Effective mass along ∇x from the ground state's density, in a hexagonal lattice with space group P6/mmm

In the infinite continuum, H = −∇² + (∇²√ρ)/√ρ has ground state √ρ, where

ρ = 1 − 0.25 C₁ + 0.2 C₂
C₁ = cos z
C₂ = [cos x + cos y + cos(x − y)] cos z

The coordinates are the phases of the reciprocal basis vectors, in which ∇² = ∂x² + ∂x∂y + ∂y² + 0.25∂z². For small k along ∇x the lowest band is φ|k|². Bound φ = m/m*, which is also a mean-field condensate's superfluid fraction at this density.

Bounds are rounded outwards (lower ones down, upper ones up). Percentages come from the printed numbers.

For periodic u, the state √ρ exp(iκ(x + u)) has energy κ²J, where J = ⟨ρ|∇(x + u)|²⟩ is a mean over the cell. The best u is exact to order κ², so φ = min J. Subdividing the cell proves 0.44 ≤ ρ ≤ 1.56, so φ ≥ 0.44. By Cauchy–Schwarz, any conserved current also gives a lower bound. A uniform one gives φ ≥ 1/⟨1/ρ⟩ ≥ 0.93. At fixed x, ρ averages to 1, so no u(x) improves on φ ≤ 1.

Any u has a residual r = ∇·ρ∇(x + u), and correcting it would lower J by exactly ⟨r (−∇·ρ∇)⁻¹ r⟩. Replacing ρ there by its extremes puts the minimum between J − R/0.44 and J − R/1.56, where R = ⟨r (−∇²)⁻¹ r⟩. These twelve waves are needed, with −∇²f = tf:

wave | t | mean square
f₁ = sin x cos z | 1.25 | 1/4
f₂ = sin y cos z + sin(x − y) cos z | 1.25 | 1/2
f₃ = sin x | 1 | 1/2
f₄ = sin y + sin(x − y) | 1 | 1
f₅ = sin x cos 2z | 2 | 1/4
f₆ = sin y cos 2z + sin(x − y) cos 2z | 2 | 1/2
f₇ = sin(2x − y) + sin(x + y) | 3 | 1
f₈ = sin 2x | 4 | 1/2
f₉ = sin(2x − y) cos 2z + sin(x + y) cos 2z | 4 | 1/2
f₁₀ = sin 2y + sin(2x − 2y) | 4 | 1
f₁₁ = sin 2x cos 2z | 5 | 1/4
f₁₂ = sin 2y cos 2z + sin(2x − 2y) cos 2z | 5 | 1/2

∇x·∇C₁ = 0 and ∇x·∇C₂ = −f₁ − 0.5 f₂. So u = 0 has r = −0.2 f₁ − 0.1 f₂ and R = 0.2²×(1/4)/1.25 + 0.1²×(1/2)/1.25 ≈ 0.01200, giving 0.972 ≤ φ ≤ 0.993. Next vary u in f₁ and f₂.

−∇·(C₁∇f₁) = (1/2) f₃ + (3/4) f₅
−∇·(C₂∇f₁) = (1/8) f₄ + (1/4) f₆ + (3/8) f₇ + (1/2) f₈ + (1/2) f₉ + (5/8) f₁₁
−∇·(C₁∇f₂) = (1/2) f₄ + (3/4) f₆
−∇·(C₂∇f₂) = (1/4) f₃ − (1/8) f₄ + (1/2) f₅ − (1/4) f₆ + (3/8) f₇ + (1/2) f₉ + (1/2) f₁₀ + (5/8) f₁₂

With coefficients c₁ and c₂, J = 1 + 0.1 c₁ + 0.1 c₂ + 0.3125 c₁² + 0.625 c₂². Near its minimum, u = −0.16 f₁ − 0.08 f₂ has J ≈ 0.988000 and
r = −0.016 f₃ − 0.008 f₄ − 0.022 f₅ − 0.011 f₆ + 0.018 f₇ + 0.016 f₈ + 0.024 f₉ + 0.008 f₁₀ + 0.02 f₁₁ + 0.01 f₁₂.
Then R ≈ 0.000541 (its largest parts being 24% from f₃, 20% from f₇ and 13% from f₉), so 0.98677 ≤ φ ≤ 0.98766. The best u has the symmetry of ∇x·∇ρ, and all such waves up to a cutoff give:

symmetrized waves in u | J ≤ | φ ≥ | φ ≤ | width/(1 − φ) | time
4 with t ≤ 1.25 | 0.98781 | 0.98697 | 0.98758 | 4.8% | 1 ms
10 with t ≤ 3.25 | 0.98758 | 0.98720 | 0.98748 | 2.2% | 1 ms
22 with t ≤ 6.25 | 0.987410 | 0.987387 | 0.987403 | 0.13% | 1 ms
50 with t ≤ 10.25 | 0.98739848 | 0.98739745 | 0.98739819 | 0.0059% | 1 ms
119 with t ≤ 19.25 | 0.98739797 | 0.98739794 | 0.98739796 | 0.00016% | 3 ms

So 1.01276287 ≤ m*/m ≤ 1.01276290. Second order in ρ − 1 gives 1 − 0.01200, which is provably too high, by about 4.8% of 1 − φ. Along ∇z, φ lies in [0.9615, 0.9616], so that direction is heavier.

Changing the modulation gives:

ρ | second order | certified φ
1 − 0.125 C₁ + 0.1 C₂ | 0.9970 | [0.9969, 0.9970]
1 + 0.2 C₂ | 0.9880 | [0.9876, 0.9877]
1 − 0.25 C₁ | 1 | 1